Density-matrix bounds for H₂SiOH⁻ as it twists about Si–O, (4e, 4o)

The model geometry is Cs, with these bond lengths in Å: Si–O 1.77; O–H1 0.96; Si–H2, Si–H3 1.58. Angles: H2–Si–O 99°, H1–O–Si 110°. Dihedral: H2–Si–O–H1 46°. From there the two halves turn rigidly about Si–O, until the dihedral H1–O–Si–H2 is θ = 0°, 30°, 60°, 90°, 120°, 150° and 180°. At each point H is the Coulomb Hamiltonian of 4 electrons in the 4 natural orbitals of a singlet CASSCF/cc-pVDZ solution, with 11 inner orbitals kept full. This finite model is defined by its integrals in double precision, and its lower bounds say nothing about the continuum.

Orbitals at 60° (main atomic weights):
1: σ(Si–O); O 2p 60%, Si 3p 22%
2: σ(Si–H3); H3 1s 56%, Si 3p 31%
3: σ*(Si–H3); Si 3p 37%, H3 1s 30%
4: σ*(Si–O); Si 3p 49%, O 2p 8%, non-valence 31%

E(θ) is H's lowest singlet eigenvalue, in millihartree (mEh) from −365.525 hartree. The correlation energy will mean its depth below the restricted Hartree–Fock solution of H that is reached from Φ, the closed-shell determinant of these orbitals with most weight in that state. How do the lower bounds hold up along this path, and do MP2 or coupled cluster fall below them?

Energy bounds are rounded outwards (lower ones down, upper ones up), and MP2, CCSD and CCSD(T) energies towards E. The bounds' gaps, and the percentages that follow, come from the printed numbers, and are rounded up where marked ≤.

⟨H⟩ is linear in the one- and two-electron density matrices (the moments), so its minimum under conditions that every state obeys is a lower bound, here certified in interval arithmetic. The minimizing moments are called the optimum. With annihilators a, occupations n = a†a and their total N, ⟨B†B⟩ ≥ 0 for any linear combination B of monomials aa (D), a†a† (Q) or a†a (G). For aaa (T1) or a†aa (T2), the three-electron terms cancel in ⟨B†B + BB†⟩ ≥ 0. The moments are spin-invariant, and obey the sum rules ⟨X(N − 4)⟩ = ⟨XS_z⟩ = 0 for X = 1 or a†a.

Full CI gives the trial state Ψ, which is numerically exact, so the gaps below are the lower bounds' own slack.
θ | natural occupations | weight of Φ | correlation energy | E ≤
0° | 1.98 1.98 0.02 0.02 | 0.98 | 30.2 | −26.872
30° | 1.98 1.98 0.02 0.01 | 0.98 | 30.1 | −29.670
60° | 1.98 1.98 0.02 0.01 | 0.98 | 30.1 | −29.774
90° | 1.98 1.98 0.02 0.01 | 0.98 | 30.2 | −27.013
120° | 1.98 1.98 0.02 0.01 | 0.98 | 30.2 | −24.402
150° | 1.98 1.98 0.02 0.01 | 0.98 | 30.1 | −24.210
180° | 1.98 1.98 0.02 0.01 | 0.98 | 30.1 | −25.810

Lower bounds, with each gap as a share of the correlation energy:
θ | DQ | DQG | DQG+T1 | DQG+T1+T2
0° | −34.66 (26%) | −26.955 (0.27%) | −26.874 (≤ 0.0067%) | −26.873 (≤ 0.0034%)
30° | −37.37 (26%) | −29.758 (0.29%) | −29.671 (≤ 0.0034%) | −29.671 (≤ 0.0034%)
60° | −37.58 (26%) | −29.874 (0.33%) | −29.775 (≤ 0.0034%) | −29.775 (≤ 0.0034%)
90° | −34.89 (26%) | −27.120 (0.35%) | −27.015 (≤ 0.0067%) | −27.014 (≤ 0.0034%)
120° | −32.21 (26%) | −24.506 (0.34%) | −24.404 (≤ 0.0067%) | −24.403 (≤ 0.0034%)
150° | −31.85 (25%) | −24.302 (0.31%) | −24.212 (≤ 0.0067%) | −24.211 (≤ 0.0034%)
180° | −33.46 (25%) | −25.894 (0.28%) | −25.811 (≤ 0.0034%) | −25.811 (≤ 0.0034%)
mean seconds | 0.04 | 0.06 | 0.08 | 0.2

Next is the DQG optimum, uncertified. An eigenvalue is the least value of a condition's mean square over B with coefficients of norm 1 (– if above −10⁻⁵).
θ | DQG gap | largest difference from Ψ's occupations | T1 eigenvalue | T2 eigenvalue | gap closed by T1
0° | 0.083 | 0.0001 | −0.00017 | −0.00029 | 98%
30° | 0.088 | 0.0001 | −0.00017 | −0.00029 | 99%
60° | 0.100 | 0.0002 | −0.00018 | −0.00030 | 99%
90° | 0.107 | 0.0002 | −0.00019 | −0.00032 | 98%
120° | 0.104 | 0.0002 | −0.00018 | −0.00031 | 98%
150° | 0.092 | 0.0002 | −0.00017 | −0.00028 | 98%
180° | 0.084 | 0.0001 | −0.00016 | −0.00028 | 99%

At 60°, Ψ has the leading weights |2200⟩ 0.982, |2020⟩ 0.0061, |0202⟩ 0.0028 (digits are occupations of that point's natural orbitals, in order). The DQG optimum violates T1, for example on orbitals 1 [σ(Si–O)], 2 [σ(Si–H3)], 3 [σ*(Si–H3)] and 4 [σ*(Si–O)]. Take B₁ = a₄↑a₁↓a₁↑ and B₂ = a₃↑a₂↓a₁↑ (braces are anticommutators).
rounded mean of | Ψ | DQG
{B₁†, B₁} = n₁↑n₁↓n₄↑ + (1−n₁↑)(1−n₁↓)(1−n₄↑) = 1 − n₁↑ − n₁↓ − n₄↑ + n₁↑n₁↓ + n₁↑n₄↑ + n₁↓n₄↑ | 0.00385 | 0.00428
{B₂†, B₂} = n₁↑n₂↓n₃↑ + (1−n₁↑)(1−n₂↓)(1−n₃↑) | 0.00158 | 0.00144
{B₁†, B₂} = [n₁↑ + (1−n₁↑)]a†₁↓a†₄↑a₃↑a₂↓ = a†₁↓a†₄↑a₃↑a₂↓ | −0.00241 | −0.00258
In the last column the cross term's size exceeds the Cauchy–Schwarz limit √(0.00428×0.00144) = 0.00248. For B = B₁ + 2B₂, ⟨B†B + BB†⟩ = 0.00428 + 4×0.00144 − 4×0.00258 = −0.00028, against 0.00053 in Ψ. Alone, this 2×2 block gives E ≥ −29.852, closing 22% of the gap.

At 90°, where the DQG gap is largest in mEh, Ψ has the leading weights |2200⟩ 0.982, |2020⟩ 0.0061, |0202⟩ 0.0027. The DQG optimum violates T1, for example on orbitals 1 [σ(Si–O)], 2 [σ(Si–H3)], 3 [σ*(Si–H3)] and 4 [σ*(Si–O, Si–H3)]. Take B₁ = a₄↑a₁↓a₁↑ and B₂ = a₃↑a₂↓a₁↑.
rounded mean of | Ψ | DQG
{B₁†, B₁} = n₁↑n₁↓n₄↑ + (1−n₁↑)(1−n₁↓)(1−n₄↑) = 1 − n₁↑ − n₁↓ − n₄↑ + n₁↑n₁↓ + n₁↑n₄↑ + n₁↓n₄↑ | 0.00397 | 0.00442
{B₂†, B₂} = n₁↑n₂↓n₃↑ + (1−n₁↑)(1−n₂↓)(1−n₃↑) | 0.00164 | 0.00149
{B₁†, B₂} = [n₁↑ + (1−n₁↑)]a†₁↓a†₄↑a₃↑a₂↓ = a†₁↓a†₄↑a₃↑a₂↓ | 0.00249 | 0.00267
In the last column the cross term's size exceeds the Cauchy–Schwarz limit √(0.00442×0.00149) = 0.00257. For B = B₁ − 2B₂, ⟨B†B + BB†⟩ = 0.00442 + 4×0.00149 − 4×0.00267 = −0.00030, against 0.00057 in Ψ. Alone, this 2×2 block gives E ≥ −27.098, closing 21% of the gap.

That optimum also violates T2, for example on orbitals 1 [σ(Si–O)], 2 [σ(Si–H3)], 3 [σ*(Si–H3)] and 4 [σ*(Si–O, Si–H3)]. Take B₁ = a†₁↓a₃↓a₂↑ and B₂ = a†₂↓a₄↓a₂↑.
rounded mean of | Ψ | DQG
{B₁†, B₁} = (1−n₁↓)n₂↑n₃↓ + n₁↓(1−n₂↑)(1−n₃↓) = n₁↓ − n₁↓n₂↑ − n₁↓n₃↓ + n₂↑n₃↓ | 0.00398 | 0.00442
{B₂†, B₂} = n₂↑(1−n₂↓)n₄↓ + (1−n₂↑)n₂↓(1−n₄↓) | 0.00165 | 0.00148
{B₁†, B₂} = −[n₂↑ + (1−n₂↑)]a†₂↓a†₃↓a₄↓a₁↓ = −a†₂↓a†₃↓a₄↓a₁↓ | −0.00250 | −0.00266
In the last column the cross term's size exceeds the Cauchy–Schwarz limit √(0.00442×0.00148) = 0.00256. For B = B₁ + 2B₂, ⟨B†B + BB†⟩ = 0.00442 + 4×0.00148 − 4×0.00266 = −0.00030, against 0.00058 in Ψ. Alone, this 2×2 block gives E ≥ −27.099, closing 20% of the gap.

At 150°, Ψ has the leading weights |2200⟩ 0.982, |2020⟩ 0.0064, |0202⟩ 0.0031. The DQG optimum violates T1, for example on orbitals 1 [σ(Si–O)], 2 [σ(Si–H3)], 3 [σ*(Si–H3)] and 4 [σ*(Si–O)]. Take B₁ = a₄↑a₁↓a₁↑ and B₂ = a₃↑a₂↓a₁↑.
rounded mean of | Ψ | DQG
{B₁†, B₁} = n₁↑n₁↓n₄↑ + (1−n₁↑)(1−n₁↓)(1−n₄↑) = 1 − n₁↑ − n₁↓ − n₄↑ + n₁↑n₁↓ + n₁↑n₄↑ + n₁↓n₄↑ | 0.00367 | 0.00404
{B₂†, B₂} = n₁↑n₂↓n₃↑ + (1−n₁↑)(1−n₂↓)(1−n₃↑) | 0.00139 | 0.00127
{B₁†, B₂} = [n₁↑ + (1−n₁↑)]a†₁↓a†₄↑a₃↑a₂↓ = a†₁↓a†₄↑a₃↑a₂↓ | −0.00220 | −0.00236
In the last column the cross term's size exceeds the Cauchy–Schwarz limit √(0.00404×0.00127) = 0.00227. For B = B₁ + 2B₂, ⟨B†B + BB†⟩ = 0.00404 + 4×0.00127 − 4×0.00236 = −0.00032, against 0.00043 in Ψ. Alone, this 2×2 block, the better of two tried, gives E ≥ −24.281, closing 23% of the gap.

MP2, CCSD (iterated from the CISD amplitudes) and CCSD(T) are floating-point values for the same H, on the restricted Hartree–Fock solution that Φ relaxes to.
θ | HOMO–LUMO gap (hartree) | MP2 | CCSD | CCSD(T)
0° | 1.01 | −17.0 | −26.865 | −26.871
30° | 1.02 | −19.8 | −29.660 | −29.668
60° | 1.02 | −20.0 | −29.761 | −29.771
90° | 1.01 | −17.2 | −26.999 | −27.010
120° | 1.01 | −14.6 | −24.388 | −24.399
150° | 1.01 | −14.4 | −24.198 | −24.208
180° | 1.01 | −16.0 | −25.800 | −25.808
All the values shown lie above the upper bounds, and so above E.

One point's lower bound and another's upper bound enclose E(150°) − E(60°), which the trial energies put at 5.564.
conditions | at least | at most | width over that
DQG | −24.302 − (−29.774) = 5.472 | −24.210 − (−29.874) = 5.664 | 3.5%
DQG+T1 | −24.212 − (−29.774) = 5.562 | −24.210 − (−29.775) = 5.565 | 0.054%
DQG+T1+T2 | −24.211 − (−29.774) = 5.563 | −24.210 − (−29.775) = 5.565 | 0.036%
DQG proves that 60° is the lowest of these points in this orbital space, whereas DQ cannot rule out 0°, 30°, 90°, 120°, 150° or 180°.